A donor and its image at an impenetrable interface

Let r₁ and r₂ be the distances from z = −2 and z = 2 on the axis. An electron is kept to z > 0, with ψ = 0 on the boundary and H = −½∇² − 0.5/r₁ − 1/r₂ (its own image is neglected), in effective atomic units. Enclose E, the lowest level with L_z = 0, in the 3D continuum.

Bounds are rounded outwards (lower ones down, upper ones up), as are the least and greatest ratios before they are added. Gaps come from the printed numbers.

Removing the wall and merging the charges gives E ≥ −9/8. Dropping the image and moving the wall up to the nucleus instead gives E ≤ −1/8.

With ξ, η = (r₁ ± r₂)/4 and ψ = f(ξ)g(η), 2r₁r₂(H − ε)ψ/ψ = α(ξ) + β(η), where
  αf = (1 − ξ²)f″ − 2ξf′ − (8εξ² + 6ξ)f,
  βg = (η² − 1)g″ + 2ηg′ + (8εη² − 2η)g.
For positive f and g that vanish at the wall, min α + min β ≥ 0 proves E ≥ ε, and max α + max β ≤ 0 proves E ≤ ε, since (H − ε)ψ/ψ then has one sign (Barta). Write ε = −p²/8. Put t = (ξ − 1)/(ξ + 1) in f and η = 1 − t in g, with derivatives in t from now on. The form f = e^(−pξ)(ξ + 1)^σ u(t), with σ = 3/p − 1, keeps α bounded. When a quotient's numerator and denominator are expanded in t^j(1 − t)^(n − j), it is a weighted mean of the ratios of their coefficients.

At p = 2.17:
  47089αu = −(47089t − 94178t² + 47089t³)u″ − (47089 − 466888.52t + 11067t²)u′ + (125558.6521 − 6889t)u,
  u = 30 + t,
  α = (3719670.563 + 385777.1721t − 17956t²)/[47089(30 + t)],
  with ratios 3719670.563/1412670 ≈ 2.633, 7825118.2981/2872429 ≈ 2.724, 4087491.7351/1459759 ≈ 2.800.
  βg = −(2t − t²)g″ − (2 − 2t)g′ − (6.7089 − 11.4178t + 4.7089t²)g, and a finite β needs g″(1) = 0,
  g = (1 − t)(20 − 21t + 17t² − 7t³ + 2t⁴) = 20 − 41t + 38t² − 24t³ + 9t⁴ − 2t⁵,
  β = (−52.178 + 65.2429t − 92.0031t² + 119.9518t³ − 113.3937t⁴ + 55.7979t⁵ − 9.4178t⁶)/(20 − 21t + 17t² − 7t³ + 2t⁴),
  with ratios −52.178/20 ≈ −2.609, −247.8251/99 ≈ −2.503, −548.4586/212 ≈ −2.587, −639.1916/251 ≈ −2.547, −435.7979/173 ≈ −2.519, −166/66 ≈ −2.515, −26/11 ≈ −2.364.
Since 2.63 − 2.61 > 0, E ≥ −0.5887.

At p = 2.13:
  5041αu = −(5041t − 10082t² + 5041t³)u″ − (5041 − 48913.32t + 923t²)u′ + (12040.1729 − 841t)u,
  u = 1,
  α = (12040.1729 − 841t)/5041,
  with ratios 12040.1729/5041 ≈ 2.3884, 11199.1729/5041 ≈ 2.2216.
  βg = −(2t − t²)g″ − (2 − 2t)g′ − (6.5369 − 11.0738t + 4.5369t²)g,
  g = (1 − t)(27 − 28t + 23t² − 10t³ + 3t⁴) = 27 − 55t + 51t² − 33t³ + 13t⁴ − 3t⁵,
  β = (−66.4963 + 74.0258t − 90.9114t² + 127.0996t³ − 144.6974t⁴ + 78.5904t⁵ − 13.6107t⁶)/(27 − 28t + 23t² − 10t³ + 3t⁴),
  with ratios −66.4963/27 ≈ −2.4628, −324.952/134 ≈ −2.4250, −718.2269/288 ≈ −2.4938, −826.214/342 ≈ −2.4158, −566.0535/236 ≈ −2.3985, −222/90 ≈ −2.4667, −36/15 ≈ −2.4000.
Since 2.389 − 2.398 < 0, E ≤ −0.5671.

Polynomials fitted to flatten α and β do better, and are checked exactly. Numerical solutions guide the fits and each ε. The ranges are taken at ε ≈ E, and gaps are relative to the free level's binding 1/2 for charge 1.
degree | range of α | range of β | lower | upper | relative gap | seconds
2 | 5.1e-5 | 6.6 | −1.5 | −0.1 | 2.8 | 0.2
3 | 2.9e-6 | 0.66 | −0.67 | −0.54 | 0.26 | 0.2
4 | 1.9e-7 | 0.44 | −0.617 | −0.551 | 0.13 | 0.2
6 | 1.5e-9 | 0.010 | −0.5782 | −0.5767 | 0.0030 | 0.1
8 | 2.0e-11 | 2.8e-4 | −0.577498 | −0.577460 | 7.6e-5 | 0.2
11 | 6.0e-14 | 1.7e-6 | −0.57747976 | −0.57747952 | 4.8e-7 | 0.2
α and β approach the separation constants 2.507 and −2.507 (uncertified).

Varying the nucleus's z:
nucleus's z | lower | upper
1.4 | −0.54541 | −0.54540
1.8 | −0.57201 | −0.57200
2 | −0.57748 | −0.57747
2.8 | −0.57716 | −0.57715